The vorticity at which a superconducting ring nucleates in a non-uniform field

The linearized Ginzburg–Landau operator H = (−i∇ − A)² acts on the continuum ring 2/3 < r < 1, with ∂ψ/∂r = 0 at r = 2/3 and ∂ψ/∂r = 0 at r = 1. The field is B = 10 − 16r², in the hole too, plus a line of 0.25 flux quanta at the centre, so A_φ = 0.25/r + 5r − 4r³. Which angular factor e^(imφ) has the lowest level E, and what is E?

Bounds are rounded outwards (lower ones down, upper ones up). Gaps come from the printed numbers.

The enclosed flux is Φ = 0.25 + 5r² − 4r⁴ quanta, and sector m has the potential (m − Φ)²/r². Since 1.25 ≤ Φ ≤ 1.8125, any m < 1 or m > 2 has a higher potential everywhere than the nearer of those two, and can't be lowest. Put r = 2/3 + (1/3)x and call the radial function f(x). For f > 0 obeying the boundary conditions, a sector's lowest level lies within the range of Hf/f (Barta). When its numerator and denominator are expanded in x^j(1 − x)^(n − j), with n the larger degree, Hf/f is a weighted mean of the ratios of their coefficients. Numerical solutions suggest separating the sectors at 0.5.

m = 2: Hf = [−(419904 + 419904x + 104976x²)f″ − (209952 + 104976x)f′ + (10609 − 42848x + 85288x² − 58496x³ − 8336x⁴ + 45568x⁵ + 22912x⁶ + 4096x⁷ + 256x⁸)f]/(46656 + 46656x + 11664x²), with f′(1) = 0 and f′(0) = 0.
  f = 37 + x² − 2x³ + x⁴, f′ = 2x − 6x² + 4x³,
  Hf/f = (−447275 + 2193760x + 4006073x² − 6217506x³ − 1806455x⁴ + 1414096x⁵ + 1041688x⁶ + 155296x⁷ − 67088x⁸ + 3840x⁹ + 14976x¹⁰ + 3584x¹¹ + 256x¹²)/(1726272 + 1726272x + 478224x² − 46656x³ − 34992x⁴ + 23328x⁵ + 11664x⁶).
The ratios are −447275/1726272 ≈ −0.26, −3173540/22441536 ≈ −0.14, −1382717/133401168 ≈ −0.01, 56099524/479460384 ≈ 0.12, 263078551/1160404704 ≈ 0.23, 613560000/1992327840 ≈ 0.31, 879599466/2488316112 ≈ 0.35, 820339920/2277979200 ≈ 0.36, 499785471/1517264784 ≈ 0.33, 192482244/717172704 ≈ 0.27, 43497243/228404448 ≈ 0.19, 5117580/44019936 ≈ 0.12, 295245/3884112 ≈ 0.08, all below 0.5.

m = 1: Hf = [−(419904 + 419904x + 104976x²)f″ − (209952 + 104976x)f′ + (48841 + 91936x − 46904x² − 141440x³ − 18704x⁴ + 45568x⁵ + 22912x⁶ + 4096x⁷ + 256x⁸)f]/(46656 + 46656x + 11664x²).
  f = 71 + 2x² − x⁴, f′ = 4x − 4x³,
  Hf/f = (1788095 + 4008032x + 966538x² − 3979712x³ + 208983x⁴ + 2860512x⁵ + 1636248x⁶ + 523392x⁷ + 82704x⁸ − 37376x⁹ − 22400x¹⁰ − 4096x¹¹ − 256x¹²)/(3312576 + 3312576x + 921456x² + 93312x³ − 23328x⁴ − 46656x⁵ − 11664x⁶).
The ratios are 1788095/3312576 ≈ 0.54, 25465172/43063488 ≈ 0.59, 163069160/255989808 ≈ 0.64, 619508328/920266272 ≈ 0.67, 1554318090/2228582160 ≈ 0.70, 2716069104/3830410944 ≈ 0.71, 3400099092/4791582864 ≈ 0.71, 3092120568/4395578400 ≈ 0.70, 2051276967/2934697392 ≈ 0.70, 986468220/1390582080 ≈ 0.71, 334742220/443838528 ≈ 0.75, 73693152/85660416 ≈ 0.86, 8030664/7558272 ≈ 1.06, all above 0.5.

So the ground state has m = 2. Polynomials fitted to flatten Hf/f about the numerical energies, checked exactly, for it and for m = 1, which lies about 0.572 higher:
degree | E ≥ | E ≤ | m = 1 level ≥ | ≤ | E's gap/splitting | seconds
3 | 0.06 | 0.42 | 0.49 | 0.87 | 0.63 | 0.01
4 | 0.130 | 0.202 | 0.67 | 0.81 | 0.13 | 0.02
6 | 0.16250 | 0.16331 | 0.7340 | 0.7353 | 0.0014 | 0.02
8 | 0.162878 | 0.162906 | 0.734655 | 0.734678 | 4.9e-5 | 0.02
11 | 0.16289191 | 0.16289205 | 0.734666521 | 0.734666579 | 2.4e-7 | 0.03

The candidate sectors' lowest levels are about 0.735 (m = 1) and 0.163 (m = 2).

The lowest sector as B is scaled, with the flux line fixed:
factor | m | lower | upper
0.3 | 1 | 0.1484 | 0.1485
0.55 | 1 | 0.0115 | 0.0116
0.85 | 1 | 0.3554 | 0.3555
1 | 2 | 0.1628 | 0.1629
1.1 | 2 | 0.0711 | 0.0712
So E is lower at factor 0.55 than at 0.3, although the field is stronger.